The first heavy-hole miniband of a GaAs/AlGaAs superlattice with four layers in 7.7 nm

At zero in-plane momentum, a heavy hole's envelope u(z) has H = −(d/dz) p (d/dz) + V, with p = (38.1/m) meV nm² for a relative mass m. These model layers repeat without end:

layer | material | d (nm) | V (meV) | m
1 | Al0.4Ga0.6As | 1 | 200 | 0.39
2 | GaAs | 3 | 0 | 0.35
3 | Al0.3Ga0.7As | 1.2 | 150 | 0.38
4 | GaAs | 2.5 | 0 | 0.35

Enclose miniband 1 for all Bloch vectors, in meV.

All bounds are rounded outwards (lower ones down, upper ones up). Widths, gaps and percentages come from the printed bounds.

A free (Neumann) cut lets u jump, so it can only lower the levels. A hard (Dirichlet) one forces u = 0, and can only raise them. Neither leaves any dependence on the Bloch vector. Cutting all four interfaces leaves boxes with levels V + p(jπ/d)², from j = 0 if free and j = 1 if hard. Here p ≈ 97.69, 108.86, 100.26, 108.86 and pπ²/d² ≈ 964.2, 119.4, 687.2, 171.9. Rounded outwards, the free levels start 0, 0 and the hard ones 120, 172.

Cutting through the middles of layers 1 and 3 leaves two wells.

between layers | lowest free levels ≥ | lowest hard levels ≤
1 and 3 | 33.7, 140.6 | 66.1, 264.1
3 and 1 | 40.7 | 86.1

Sorted, these put miniband 1 in [33.7, 66.1] and miniband 2 above 40.7, which doesn't separate them.

Each level is certified by a count. A layer's solution with end values u and w gives ⟨H − E⟩ = a(u² + w²) − 2buw, where q = √(|E − V|/p), a = pq cot qd and b = pq/sin qd (hyperbolic if E < V). Adding these forms gives an exact Schur complement, a cyclic matrix in which neighbouring interfaces couple by −b (the last by +b if u is antiperiodic). So the levels below E number Σ ⌊qd/π⌋, over layers with E > V, plus that matrix's negative pivots (Wittrick–Williams).

By Floquet theory the bottom of miniband 1 is the first periodic level. At E = 36.5, with p and q unrounded in the later columns:

layer | E − V | q | qd | a | b
1 | −163.5 | 1.2937 | 1.294 | 146.94 | 74.96
2 | 36.5 | 0.5791 | 1.737 | −10.58 | 63.92
3 | −113.5 | 1.0640 | 1.277 | 124.68 | 64.53
4 | 36.5 | 0.5791 | 1.448 | 7.80 | 63.52

From the interface before layer 1, the diagonal is 154.74, 136.36, 114.10, 132.48 and the corner entry −63.52. These rounded entries have pivots 155, 100, 73.3, 0.19, of the same signs as the exact ones, so the count is 0 + 0 = 0 and the bottom is above 36.5.

The top of miniband 1 is the first antiperiodic level. At E = 46.7:

layer | E − V | q | qd | a | b
1 | −153.3 | 1.2527 | 1.253 | 144.137 | 76.153
2 | 46.7 | 0.6550 | 1.965 | −29.655 | 77.221
3 | −103.3 | 1.0150 | 1.218 | 121.289 | 65.983
4 | 46.7 | 0.6550 | 1.637 | −4.760 | 71.458

From the interface before layer 1, the diagonal is 139.377, 114.482, 91.634, 116.529 and the corner entry 71.458. These rounded entries have pivots 139, 72.9, 9.8, −2.8, of the same signs as the exact ones, so the count is 0 + 1 = 1 and the top is below 46.7.

Bisecting on the same count gives the levels for each choice of cut:

cut at | bottom ≥ | top ≤ | excess over the last row's width | time
every interface | 0 | 120 | 1085% | –
every barrier | 33.7 | 66.1 | 220% | 0.2 s
middle of layer 1 only | 36.1 | 49.1 | 28% | 60 ms on average
middle of layer 2 only | 36.2 | 56.4 | 99% | –
middle of layer 3 only | 36.0 | 50.7 | 45% | –
middle of layer 4 only | 36.39 | 46.69 | 1.7% | –
no cut | 36.51 | 46.64 | – | 48 ms

The free cut in layer 3 loses about 0.51 at the bottom. Adding γu² just after it and subtracting γu² just before it changes nothing in the uncut crystal, but makes the bound 36.39 at γ = −6.6, 36.51 at γ = −13 and 35.87 at γ = −27 meV nm. These γ are chosen from the uncut crystal's edge state, as about half, once and twice its p(du/dz)/u ≈ −13.3 there.

With no cut, the bottom is also at most 36.52 and the top at least 46.63, so the width lies in [10.11, 10.13]. Miniband 2 starts in [56.51, 56.52], so the gap above lies in [9.87, 9.89].